Stretching zero-point energy of fluorocyclopropane

Consider the 5 bonds to hydrogen of fluorocyclopropane (SMILES FC1CC1), leaving out all other motion: 1 is C–H (1.096 Å, a = 1.94 Å⁻¹); 2 and 3 are C–H (1.094 Å, a = 1.93 Å⁻¹); 4 and 5 are C–H (1.094 Å, a = 1.92 Å⁻¹). With Δrᵢ a bond's extension and aᵢ its Morse parameter, let xᵢ = aᵢΔrᵢ ∈ ℝ, pᵢ = −i∂/∂xᵢ and yᵢ = 1 − exp(−xᵢ). Wilson's kinetic matrix and B3LYP/def2-SVP force constants, rounded and without couplings under 0.4%, give symmetric matrices g and f. In cm⁻¹, H = p·gp + y·fy, with

p·gp = 68.2p₁² + 67.5(p₂² + p₃²) + 66.8(p₄² + p₅²) − 4.4(p₂p₄ + p₃p₅),
y·fy = 36600y₁² + 37400(y₂² + y₃²) + 38100(y₄² + y₅²).

Bound its lowest eigenvalue E. All claims are about this model, not about experiment.

Bounds, including any figure marked "at least", are rounded outwards (lower ones down, upper ones up); within lower bounds, ε and d·η/2 are rounded up, and the bonds' energies down, while the full N is shrunk slightly. The percentages below come from the printed numbers.

Uncoupled, each bond would be a Morse oscillator with energy √(gᵢᵢfᵢᵢ) − gᵢᵢ/4, in all 1562.8614 + 2·1571.9925 + 2·1578.6307 = 7864.1078. Since |2gᵢⱼpᵢpⱼ| ≤ ε(gᵢᵢpᵢ² + gⱼⱼpⱼ²) for ε = |gᵢⱼ|/√(gᵢᵢgⱼⱼ), and likewise for f, paying for the cross terms leaves the shares (1, 0.967, 0.967, 0.967, 0.967) of the gᵢᵢ and (1, 1, 1, 1, 1) of the fᵢᵢ. So E ≥ 1562.86 + 2·1546.11 + 2·1552.63 = 7760.34, and with one quantum in bond 2 the next level is at least 10754.66.

Completing a square with any vector field F(x) gives p·gp ≥ div F − F·g⁻¹F. Take F = N(y − η) for a matrix N with diagonal d, so that div F = Σdᵢ(1 − yᵢ), and put η = f⁻¹d/2. What remains is a quadratic form, and

E ≥ tr N − d·η/2 whenever f − Nᵀg⁻¹N ⪰ 0.

For N = diag(1579.9, 1562.6, 1562.6, 1569, 1569) that matrix has the pivots 0.528, 1190, 1190, 0.101, 0.101, and E ≥ 7843.1 − 82.00. The choice N = √(gf) makes the matrix vanish. Its trace is half the sum of the harmonic frequencies 3131.2, 3131.2, 3159.8, 3236.3, 3236.3, which before their rounding is at least 7947.4530. It has d = (1579.91, 1588.65, 1588.65, 1595.12, 1595.12) and η = (0.0216, 0.0212, 0.0212, 0.0209, 0.0209), whose unrounded values give d·η/2 ≤ 84.1820. A rounded version that passes the test exactly is N = [1579.91, 0, 0, 0, 0; 0, 1588.65, 0, −26.33, 0; 0, 0, 1588.65, 0, −26.33; 0, −25.84, 0, 1595.11, 0; 0, 0, −25.84, 0, 1595.11], which gives 7863.248.

From above, take the product of exp(−bᵢ(1 − mᵢ)xᵢ + bᵢyᵢ), with b = (23.17, 23.54, 23.54, 23.88, 23.88) and means ⟨y⟩ = m = (0.0216, 0.0212, 0.0212, 0.0209, 0.0209). Its energy is 3890.140 (kinetic) + 3889.989 (variances) + 83.979 (m·fm). Ritz's method multiplies it by polynomials in y. Each distance below is to the best opposite bound, 7863.277090 or 7863.277091, relative to the anharmonic correction 84.1820.

method | bound | distance | time
N diagonal | ≥ 7761.10 | 121% | 20 ms
N on bonds that meet (9 entries) | ≥ 7863.2710 | 0.0072% | 20 ms
N full (25 entries) | ≥ 7863.2710 | 0.0072% | 5 ms
degree 0 (1 function) | ≤ 7864.11 | 0.99% | 30 ms
degree 2 (21 functions) | ≤ 7863.289 | 0.014% | 30 ms
degree 4 (126 functions) | ≤ 7863.277102 | 1.4×10⁻⁵% | 30 ms
degree 6 (462 functions) | ≤ 7863.277091 | 1.2×10⁻⁶% | 30 ms

Temple's inequality, with the variance 0.0007497 at degree 6 and the next level's bound 10754.66, gives E ≥ 7863.277090. That beats the full N. So 7863.277090 ≤ E ≤ 7863.277091 for fluorocyclopropane, and the uncoupled value is too high by at least 0.83.

Forcing some entries of N to zero, and maximizing its trace again, shows what the 5 kinds of pair with the largest |NᵢⱼNⱼᵢ| are worth; the loss is the fall in the lower bound. Couplings are relative to the geometric mean of the diagonal, and the correlation of the y's is the Ritz state's.

pairs | bonds | in g | in f | correlation | loss
(2,4) (3,5) | C–H, C–H | −0.033 | 0 | −0.016 | 100
(1,2) (1,3) | C–H, C–H | 0 | 0 | 0.000 | <0.3
(1,4) (1,5) | C–H, C–H | 0 | 0 | 0.000 | <0.3
(2,3) | C–H, C–H | 0 | 0 | −1×10⁻¹¹ | <0.3
(2,5) (3,4) | C–H, C–H | 0 | 0 | 0.000 | <0.3

For other masses, recalculate the full N, and the Ritz value at degree 6 with b and m adapted to the new g. A deuteron on bond 1 makes g₁₁ = 36.75 and 7450.9850 ≤ E ≤ 7450.9912. A deuteron on bond 2 makes g₂₂ = 36.37 and 7448.2372 ≤ E ≤ 7448.2444. A deuteron on bond 4 makes g₄₄ = 35.99 and 7446.3918 ≤ E ≤ 7446.3990. In this model deuterium therefore prefers bond 4 (C–H), by at least 1.8 cm⁻¹.

Gaps and ratios use the printed bounds unless stated. Intermediate decimals and uncertified values are each rounded from full precision. The final lower bound is from Temple's inequality. The rounded N that is printed proves less.